Casimir inequalities for the spin-1 Heisenberg distorted diamond chain

Each cell n ∈ ℤ has spins aₙ, bₙ and cₙ of length 1 (ħ = 1), and

H = Σₙ [2 (aₙ·bₙ + cₙ·aₙ₊₁) + 4 bₙ·cₙ − aₙ·cₙ − bₙ·aₙ₊₁].

Bound the ground-state energy per cell, e, in exact rationals by adding angular momenta.

Bounds and percentage ranges are rounded outwards (lower ends down, upper ends up). The gap and percentages come from the printed bounds.

Averaged over n, let x = ⟨aₙ·bₙ + cₙ·aₙ₊₁⟩/2, y = ⟨bₙ·cₙ⟩ and z = ⟨aₙ·cₙ + bₙ·aₙ₊₁⟩/2, so that e = 4x + 4y − 2z. A block here is two groups of spins, with one coupling inside each and one between them. The pairs in a group of total length A add up to [A(A + 1) − Σs(s + 1)]/2, and groups of lengths A ≥ B have a scalar product in [−B(A + 1), AB]. A block's lowest level, averaged over its images under the lattice's symmetries, is a linear inequality on the means, and a linear program combines these.

Single bonds give x ≥ −2, y ≥ −2 and z ≤ 1, so e ≥ −8 − 8 − 2 = −18.

Blocks of three spins:
- b₁·(a₁ + c₁) ≥ −1×(2 + 1), so x + y ≥ −3 (the last optimum had −4).
Then e = 4(x + y) − 2z ≥ −12 − 2 = −14. An optimal point is x = −3/2, y = −3/2, z = 1. Such blocks of four, five or six gain nothing in x, y and z alone.

All two-group blocks of up to six among seven consecutive spins (ordered a₁, b₁, c₁, a₂, …), with 12 unknowns, stay at −14.

From above, take products of blocks in which two groups at full length are coupled to their least total spin. The projection theorem gives the moments, and a bond between blocks has their product. Periods of 1, 2 and 3 cells were searched.
- Single spins, repeated every two cells: point a₁, c₁, b₂ up and b₁, a₂, c₂ down. Then x = −1, y = −1 and z = 1, so e ≤ −10.
- Pairs: nothing lower was found.
- Up to five spins, repeated every two cells: couple a₁ + c₁ (spin 2) with b₁ to total spin 1, pointing up, so that, for example, ⟨a₁·b₁⟩ = −3/2, ⟨aᶻ₁⟩ = 3/4 and ⟨bᶻ₁⟩ = −1/2; likewise a₂ + c₂ with b₂, pointing down. Then x = (−2×3/2 − 2×9/16)/4 = −33/32, y = −3/2 and z = (2×1 + 2×3/8)/4 = 11/16, so e ≤ −23/2 = −11.5.

Numerically, locally translation-invariant density matrices on 7 spins certify e ≥ −13.255 (0.6 s for the best cluster tried), and a matrix-product state of bond dimension 32 certifies e ≤ −13.082 (0.7 s). The gap between the rational bounds −14 and −23/2 is 2.50, about 19% of |e| ≈ 13.082. By the numerical bounds, the rational lower bound's own error is 29 to 37% of that gap.

The matrix-product state has x = −1.2583, y = −1.5794 and z = 0.8660 (uncertified). Its excess over −14 is the sum of each inequality's slack times its multiplier:

inequality | slack | multiplier | product
x + y ≥ −3 | 0.1623 | 4 | 0.6492
z ≤ 1 | 0.1340 | 2 | 0.2680

These products, from the rounded means, add up to 0.9172.